Ground-state bootstrap of coupled anharmonic modes

On the whole of ℝ², with ħ = 1, H = ½(p_x² + p_y²) + V and
  V = 0.5x² + x⁴ − 0.5y² + 0.5y⁴ − 0.25x²y² − xy.
Bound the ground energy E₀ on both sides.

Bounds, including derived ones, are rounded outwards (lower ones down, upper ones up). Widths, growth factors and percentages come from the printed numbers, and keep two significant digits.

The ground state is invariant under (x, y) → (−x, −y). The partial derivatives of V are
  V_x = 4x³ − 0.5xy² + x − y
  V_y = −0.5x²y + 2y³ − x − y
Stationarity, ⟨[H, O]⟩ = 0, gives
  O = xp_x: ⟨p_x²⟩ = 4⟨x⁴⟩ − 0.5⟨x²y²⟩ + ⟨x²⟩ − ⟨xy⟩
  O = yp_y: ⟨p_y²⟩ = −0.5⟨x²y²⟩ + 2⟨y⁴⟩ − ⟨xy⟩ − ⟨y²⟩
  O = xp_y − yp_x: −4.5⟨x³y⟩ + 2.5⟨xy³⟩ − ⟨x²⟩ − 2⟨xy⟩ + ⟨y²⟩ = 0
So E₀ = ⟨ε⟩, with ε = 3x⁴ − 0.75x²y² + 1.5y⁴ + x² − 2xy − y².

Every state has ⟨O†O⟩ ≥ 0, and the ground state also has ⟨O†[H, O]⟩ ≥ 0, as O cannot lower its energy. For O = ∂_x + W, with a polynomial W, these are ⟨P⟩ ≥ 0 and ⟨N⟩ ≥ 0, where
  P = xV_x + W² − W_x, N = ½V_xx − 2WV_x + 0.5|∇W|², and likewise in the other variables.

From below:
  O = ∂_x + 1.4x − 0.5y: P₁ = 4x⁴ − 0.5x²y² + 2.96x² − 2.4xy + 0.25y² − 1.4
  O = ∂_y − 0.5x + 0.7y: P₂ = −0.5x²y² + 2y⁴ + 0.25x² − 1.7xy − 0.51y² − 0.7
  ε − 0.5P₁ − 0.5P₂ = x⁴ − 0.25x²y² + 0.5y⁴ − 0.605x² + 0.05xy − 0.87y² + 1.05
This equals 0.44 + vᵀGv, where the positive pivots of G's Gaussian elimination show that it is a sum of squares:
  v = (y², xy, x², 1), G = [0.5, 0, −0.15, −0.435; 0, 0.05, 0, 0.025; −0.15, 0, 1, −0.3025; −0.435, 0.025, −0.3025, 0.61], pivots ≈ 0.50, 0.050, 0.96, 0.023
Hence E₀ ≥ 0.44.

From above:
  O = ∂_x + 2.8x − 0.1y: N₃ = −22.4x⁴ + 0.8x³y + 2.8x²y² − 0.1xy³ + 0.4x² + 5.8xy − 0.45y² + 4.425
  O = ∂_y − 0.1x + 2.5y: N₄ = −0.1x³y + 2.5x²y² + 0.4xy³ − 10y⁴ − 0.45x² + 4.8xy + 8y² + 2.63
  −ε − 0.19N₃ − 0.17N₄ = 1.256x⁴ − 0.135x³y − 0.207x²y² − 0.049xy³ + 0.2y⁴ − 0.9995x² + 0.082xy − 0.2745y² − 1.28785
This equals −1.7 + vᵀGv:
  v = (y², xy, x², 1), G = [0.2, −0.0245, −0.12, −0.13725; −0.0245, 0.033, −0.0675, 0.041; −0.12, −0.0675, 1.256, −0.49975; −0.13725, 0.041, −0.49975, 0.41215], pivots ≈ 0.20, 0.030, 0.96, 0.021
Hence E₀ ≤ 1.7.

Give weight 1 to x and y and weight 2 to each momentum. Both conditions, for all O up to a total weight, and stationarity, for products of two such O, form a semidefinite program in the moments. Its least and greatest ⟨H⟩ bound E₀, and its duals are checked exactly. The width between the bounds is relative to the zero-point energy, E₀ − min V ≈ 1.45.

constraints | free moments | lower | upper | width | seconds
⟨V⟩ with position moments only | 8 | −0.3929 | none | — | 0.02
weight 2, without ⟨O†[H, O]⟩ ≥ 0 | 7 | 0.51 | none | — | 0.02
weight 2 (8 operators) | 7 | 0.51 | 1.64 | 0.78 | 0.04
weight 3 (16 operators) | 15 | 1.0477 | 1.155 | 0.074 | 0.07
weight 4 (30 operators) | 24 | 1.056708 | 1.0604 | 0.0025 | 0.1
weight 5 (50 operators) | 39 | 1.05677363 | 1.056789 | 1.1×10⁻⁵ | 0.5
weight 6 (80 operators) | 55 | 1.05677395 | 1.05677408 | 9.0×10⁻⁸ | 2

Trial states give E₀ ≤ 1.103 (Hartree product) and E₀ ≤ 1.05677397 (44 oscillator states a variable). The bootstrap's upper bound passes the first at weight 4.

With constraints left out at weight 4, each bound's distance from the opposite end of the best interval, [1.05677395, 1.05677397], grows by the factor in brackets:

restriction | lower | upper
momenta appear in no product | 1.041 (×240) | 1.59 (×150)
no O above weight 2 mixes variables | 1.0552 (×24) | 1.079 (×6.1)
⟨O†O⟩ only without momenta | 0.69 (×5600) | 1.25 (×53)
⟨O†O⟩ only to weight 3 | 1.0490 (×120) | 1.111 (×15)
no O of weight 4 acts on x | 1.0546 (×33) | 1.099 (×12)

The same constraints bound other means. The further columns are uncertified.

mean of | certified at weight 4 | a loose optimum at weight 2, without ⟨O†[H, O]⟩ ≥ 0 | Hartree product state
x² | [0.28070, 0.28167] | 0.4469 | 0.26
y² | [0.4964, 0.5037] | 0.95 | 0.47
xy | [0.0935, 0.0959] | 0.31 | 0 within 10⁻⁴
x⁴ | [0.21424, 0.21512] | 0.1998 | 0.19
p_x² | [0.96785, 0.96876] | 0.72 | 0.96

The loose optimum has ⟨x⁴⟩/⟨x²⟩² = 1.00, as if |x| took a single value, while the true ratio is in [2.700, 2.731]. O = 0.43x + y − 0.03x³ + 0.01x²y − 0.07xy² has zero mean, ⟨O[H, O]⟩ ≤ 0.5617 and ⟨O²⟩ ≥ 0.5989, so E₁ − E₀ ≤ 0.938 (diagonalization gives 0.906). A Gaussian with variances 0.25 and 0.42 gives E₀ ≤ 1.1385, above the best upper bound by 5.6% of the zero-point energy.